Anderson's cluster bound for the quantum Blume–Capel model on the infinite simple cubic lattice

Each site is bonded to its six nearest neighbours. For spins 1, H = Σ J SᵢᶻSⱼᶻ + Σ D (Sᵢᶻ)² − Σ h Sᵢˣ. Enclose the ground-state energy per site, e₀, for
  (a) J = −1; D = 1; h = 3
  (b) J = −1; D = 6; h = 6

Bounds are rounded outwards (lower ones down, upper ones up). Percentages come from the rounded numbers as printed.

(a) The lattice contains a square, with bonds 1–2, 1–4, 2–3, 3–4. Let K be the same model on this cluster, with J = −3; D = 1; h = 3. Its couplings total ΣJ = −12, ΣD = 4, Σh = 12, which is what H has for 4 sites, counting half of each bond at a site. The lattice's symmetries reach every site and every bond, so all copies of K add up to a multiple of H. Hence e₀ is at least K's lowest level divided by that number of sites.

To avoid roots, write each coefficient as ψ times √2 for every site with Sᶻ = 0. No off-diagonal element is positive, so by Perron–Frobenius some ground state is nonnegative and has every symmetry. Up to the site permutations (1 2 3 4) and (1 3), and flipping all spins, the amplitudes (with their weights) are ψ₁ on ↑↑↑↑ (2), ψ₂ on ↑↑↑0 (16), ψ₃ on ↑↑↑↓ (8), ψ₄ on ↑↑00 (32), ψ₅ on ↑↑0↓ (32), ψ₆ on ↑↑↓↓ (4), ψ₇ on ↑0↑0 (16), ψ₈ on ↑0↑↓ (16), ψ₉ on ↑000 (64), ψ₁₀ on ↑00↓ (32), ψ₁₁ on ↑0↓0 (16), ψ₁₂ on ↑↓↑↓ (2), ψ₁₃ on 0000 (16). The weight w counts the configurations that share an amplitude, times 2 for each site with Sᶻ = 0. K is symmetric for the squared norm Σ wψ², and ⟨K⟩ = Σ wψ(Kψ)/Σ wψ². On the amplitudes, K acts as
  (Kψ)₁ = −8ψ₁ − 12ψ₂
  (Kψ)₂ = −(3/2)ψ₁ − 3ψ₂ − (3/2)ψ₃ − 6ψ₄ − 3ψ₇
  (Kψ)₃ = −3ψ₂ + 4ψ₃ − 6ψ₅ − 3ψ₈
  (Kψ)₄ = −3ψ₂ − ψ₄ − 3ψ₅ − 6ψ₉
  (Kψ)₅ = −(3/2)ψ₃ − 3ψ₄ + 3ψ₅ − (3/2)ψ₆ − 3ψ₁₀ − 3ψ₁₁
  (Kψ)₆ = −12ψ₅ + 4ψ₆
  (Kψ)₇ = −3ψ₂ + 2ψ₇ − 3ψ₈ − 6ψ₉
  (Kψ)₈ = −(3/2)ψ₃ − 3ψ₇ + 9ψ₈ − 6ψ₁₀ − (3/2)ψ₁₂
  (Kψ)₉ = −3ψ₄ − (3/2)ψ₇ + ψ₉ − 3ψ₁₀ − (3/2)ψ₁₁ − 3ψ₁₃
  (Kψ)₁₀ = −3ψ₅ − 3ψ₈ − 6ψ₉ + 5ψ₁₀
  (Kψ)₁₁ = −6ψ₅ − 6ψ₉ + 2ψ₁₁
  (Kψ)₁₂ = −12ψ₈ + 16ψ₁₂
  (Kψ)₁₃ = −12ψ₉
For any positive ψ, the lowest level is a weighted average of the entry-by-entry ratios Kψ/ψ, as the overlap of ψ with that nonnegative ground state shows. So the least ratio is a lower bound (Barta). ψ = (99, 34, 11, 17, 8, 6, 13, 5, 10, 6, 8, 3, 10) gives Kψ = (−1200, −408, −121, −203, −189/2, −72, −151, −51, −241/2, −69, −92, −12, −120), so e₀ ≥ (−400/33)/4 = −100/33 ≥ −3.0304.

For an upper bound, give every site the unnormalized amplitudes (9, 3√2, 1) on ↑, 0, ↓, with ⟨Sᶻ⟩ = 4/5, ⟨(Sᶻ)²⟩ = 41/50 and ⟨Sˣ⟩ = 3/5. With 3 bonds per site, e₀ ≤ −3·(4/5)·(4/5) + 41/50 − 3·(3/5) = −29/10 = −2.9.

Hence −3.0304 ≤ e₀ ≤ −2.9, a gap of 3.7% of the trial energy's depth below the spectrum's mean (at 2/3).

(b) The lattice contains a square, with bonds 1–2, 1–4, 2–3, 3–4. Let K be the same model on this cluster, with J = −1; D = 2; h = 2. Its couplings total ΣJ = −4, ΣD = 8, Σh = 8, which is what H has for 4/3 sites.

Now
  (Kψ)₁ = 4ψ₁ − 8ψ₂
  (Kψ)₂ = −ψ₁ + 4ψ₂ − ψ₃ − 4ψ₄ − 2ψ₇
  (Kψ)₃ = −2ψ₂ + 8ψ₃ − 4ψ₅ − 2ψ₈
  (Kψ)₄ = −2ψ₂ + 3ψ₄ − 2ψ₅ − 4ψ₉
  (Kψ)₅ = −ψ₃ − 2ψ₄ + 6ψ₅ − ψ₆ − 2ψ₁₀ − 2ψ₁₁
  (Kψ)₆ = −8ψ₅ + 8ψ₆
  (Kψ)₇ = −2ψ₂ + 4ψ₇ − 2ψ₈ − 4ψ₉
  (Kψ)₈ = −ψ₃ − 2ψ₇ + 8ψ₈ − 4ψ₁₀ − ψ₁₂
  (Kψ)₉ = −2ψ₄ − ψ₇ + 2ψ₉ − 2ψ₁₀ − ψ₁₁ − 2ψ₁₃
  (Kψ)₁₀ = −2ψ₅ − 2ψ₈ − 4ψ₉ + 5ψ₁₀
  (Kψ)₁₁ = −4ψ₅ − 4ψ₉ + 4ψ₁₁
  (Kψ)₁₂ = −8ψ₈ + 12ψ₁₂
  (Kψ)₁₃ = −8ψ₉
ψ = (31, 34, 16, 45, 24, 15, 39, 19, 61, 33, 38, 9, 97) gives Kψ = (−148, −169, −74, −225, −119, −72, −194, −83, −305, −165, −188, −44, −488), so e₀ ≥ (−488/97)/(4/3) = −366/97 ≥ −3.7732.

For an upper bound, give every site the unnormalized amplitudes (2, 3√2, 2) on ↑, 0, ↓, with ⟨Sᶻ⟩ = 0, ⟨(Sᶻ)²⟩ = 4/13 and ⟨Sˣ⟩ = 12/13. With 3 bonds per site, e₀ ≤ 6·(4/13) − 6·(12/13) = −48/13 ≤ −3.6923.

Hence −3.7732 ≤ e₀ ≤ −3.6923, a gap of 1.1% of the trial energy's depth below the spectrum's mean (at 4).